3-state Potts model on the stretched triangular lattice, with J₁, J₂, J₄ and J₅

The infinite stretched triangular lattice consists of the integer points (x, y) with x + y even, with metric R² = x² + 5y². Each site has one of 3 colours s, and H = Σ J δ(sᵢ, sⱼ), counting each pair once, with couplings labelled by symmetry class.

class | R² | example | pairs per site
1 | 4 | (0,0) to (2,0) | 1
2 | 6 | (0,0) to (1,1) | 2
4 | 16 | (0,0) to (4,0) | 1
5 | 20 | (0,0) to (0,2) | 1

Bound the ground-state energy per site, E₀, for (J₁, J₂, J₄, J₅) = (−6, −3, 1, 1), (−5, 1, 5, 2) and (3, 1, −1, −1).

With spatial averages P = ⟨δ(sᵢ, sⱼ)⟩, the energy per site is E = J₁P₁ + 2J₂P₂ + J₄P₄ + J₅P₅. An inequality that holds in every state of a small cluster can be averaged over all the cluster's symmetry images. That makes it a linear constraint on these moments in any configuration, periodic or not. Below, a, b, c, … are the values on a cluster's sites, in order, and brackets give the classes of their pairs. Each step adds a constraint that the last optimum violates, and minimizes E again. The steps were picked from a wider search, with the final certificate known.

For (−6, −3, 1, 1), E = −6P₁ − 6P₂ + P₄ + P₅. Term by term, E ≥ −12 at the moments (P₁, P₂, P₄, P₅) = (1, 1, 0, 0).
On the straight row a (−2,0), b (0,0), c (2,0) [ab, bc in class 1; ac in 4], weights 1, −1, 1 give ⟨Σ N²⟩ = 3 − 4P₁ + 2P₄ ≥ 1, or L₁ = 1 − 2P₁ + P₄ ≥ 0. Here N is the total weight of the sites of one colour, and 3 integers with a given sum have the least Σ N² when as equal as possible. It was −1 at the last optimum; now linear programming gives E ≥ −11 at (1, 1, 1, 0).
On the triangle a (0,0), b (1,1), c (0,2) [ab, bc in 2; ac in 5], weights 1, −1, 1 give ⟨Σ N²⟩ = 3 − 4P₂ + 2P₅ ≥ 1, or L₂ = 1 − 2P₂ + P₅ ≥ 0. It was −1; now E ≥ −10 at (1, 1, 1, 1).
The certificate is E + 10 = L₁ + L₂ + 4(1 − P₁) + 4(1 − P₂), in which no term is negative. From above, a search of periodic cells suggests colour 1 everywhere. Per cell 1 of 1, 2 of 2, 1 of 1 and 1 of 1 pairs are alike, which matches the optimum, so E₀ = −10.
Relative to the ordering energy (a uniformly random configuration’s energy minus this one’s), −10/3 + 10 = 20/3, the gap went 30%, 15%, 0, and dropping one constraint reopens it to 15% (L₁) or 15% (L₂). For general couplings the multipliers are J₄ on L₁, J₅ on L₂, −J₁ − 2J₄ on (1 − P₁) and −2J₂ − 2J₅ on (1 − P₂). Varying J₂ alone, the proof holds for J₂ ≤ −1.

For (−5, 1, 5, 2), E = −5P₁ + 2P₂ + 5P₄ + 2P₅. With L₁ and L₂, E ≥ −5/2 at (1/2, 0, 0, 0).
On the rhombus a (1,−1), b (0,0), c (2,0), d (1,1) [bc in 1; ab, ac, bd, cd in 2; ad in 5], unit weights give ⟨Σ N²⟩ = 4 + 2P₁ + 8P₂ + 2P₅ ≥ 4+1+1, or L₃ = −1 + P₁ + 4P₂ + P₅ ≥ 0. It was −1/2; now E ≥ −9/4 at (1/2, 1/8, 0, 0).
The certificate is E + 9/4 = (11/4)L₁ + (1/2)L₃ + (9/4)P₄ + (3/2)P₅. Take colour 1 where x + 2y ≡ 0, 2, 5, 7 mod 12; colour 2 for 1, 3, 8, 10; otherwise colour 3 (12-site cell). Per cell 6 of 12, 3 of 24, 0 of 12 and 0 of 12 pairs are alike, which matches the optimum, so E₀ = −9/4.
Relative to the ordering energy, 4/3 + 9/4 = 43/12, the gap went 7.0%, 0, and dropping one constraint reopens it to 77% (L₁) or 7.0% (L₃). As P₂ = 1/8 + (1/8)L₁ + (1/4)L₃ − (1/8)P₄ − (1/4)P₅, any configuration within ε of E₀ has 1/8 − (1/6)ε ≤ P₂ ≤ 1/8 + (1/2)ε.

For (3, 1, −1, −1), E = 3P₁ + 2P₂ − P₄ − P₅. With L₁ to L₃, E ≥ −2 at (0, 0, 1, 1).
On a (−2,0), b (0,0), c (2,0), d (−1,1), e (1,1) [ab, bc, de in 1; ad, bd, be, ce in 2; ae, cd in a further class 3, with R² = 14; ac in 4], weights 2, 1, −1, 2, 1 give ⟨Σ N²⟩ = 11 + 6P₁ + 12P₂ − 4P₄ ≥ 4+4+1, or L₄ = 1 + 3P₁ + 6P₂ − 2P₄ ≥ 0. It was −1; now E ≥ −5/3 at (0, 1/6, 1, 1).
On (0,0), (4,0), (1,1) [ac in 2; bc in 3; ab in 4], weights 1, −1, 1 give ⟨Σ N²⟩ = 3 + 2P₂ − 2P₄ − 2P₃ ≥ 1, or 1 + P₂ − P₄ − P₃ ≥ 0. On the parallelogram a (0,0), b (2,0), c (−1,1), d (1,1) [ab, cd in 1; ac, ad, bd in 2; bc in 3], unit weights give ⟨Σ N²⟩ = 4 + 4P₁ + 6P₂ + 2P₃ ≥ 4+1+1, or −1 + 2P₁ + 3P₂ + P₃ ≥ 0. Adding these two cancels P₃ and leaves L₅ = 2P₁ + 4P₂ − P₄ ≥ 0. It was −1/3; now E ≥ −3/2 at (0, 1/4, 1, 1).
The certificate is E + 3/2 = (1/2)L₅ + 2P₁ + (1/2)(1 − P₄) + (1 − P₅). Take colour 1 where x ≡ 0 mod 4; colour 2 for 1; otherwise colour 3 (4-site cell). Per cell 0 of 4, 2 of 8, 4 of 4 and 4 of 4 pairs are alike, which matches the optimum, so E₀ = −3/2.
Relative to the ordering energy, 1 + 3/2 = 5/2, the gap went 20%, 6.7%, 0, and dropping one constraint reopens it to 6.7% (L₅). For general couplings the multipliers are J₂/2 on L₅, J₁ − J₂ on P₁, (−J₂ − 2J₄)/2 on (1 − P₄) and −J₅ on (1 − P₅). Varying J₂ alone, the proof holds for 0 ≤ J₂ ≤ 2. Below 0 the structure is beaten by colour 1 where x ≡ 0, 1 mod 4; otherwise colour 2 (4-site cell), with moments (0, 1/2, 1, 1). Above 2 it is beaten by colour 1 where x ≡ 0 mod 3; colour 2 for 1; otherwise colour 3 (3-site cell), with moments (0, 0, 0, 1).

The searches whose results were kept took 0.2 s.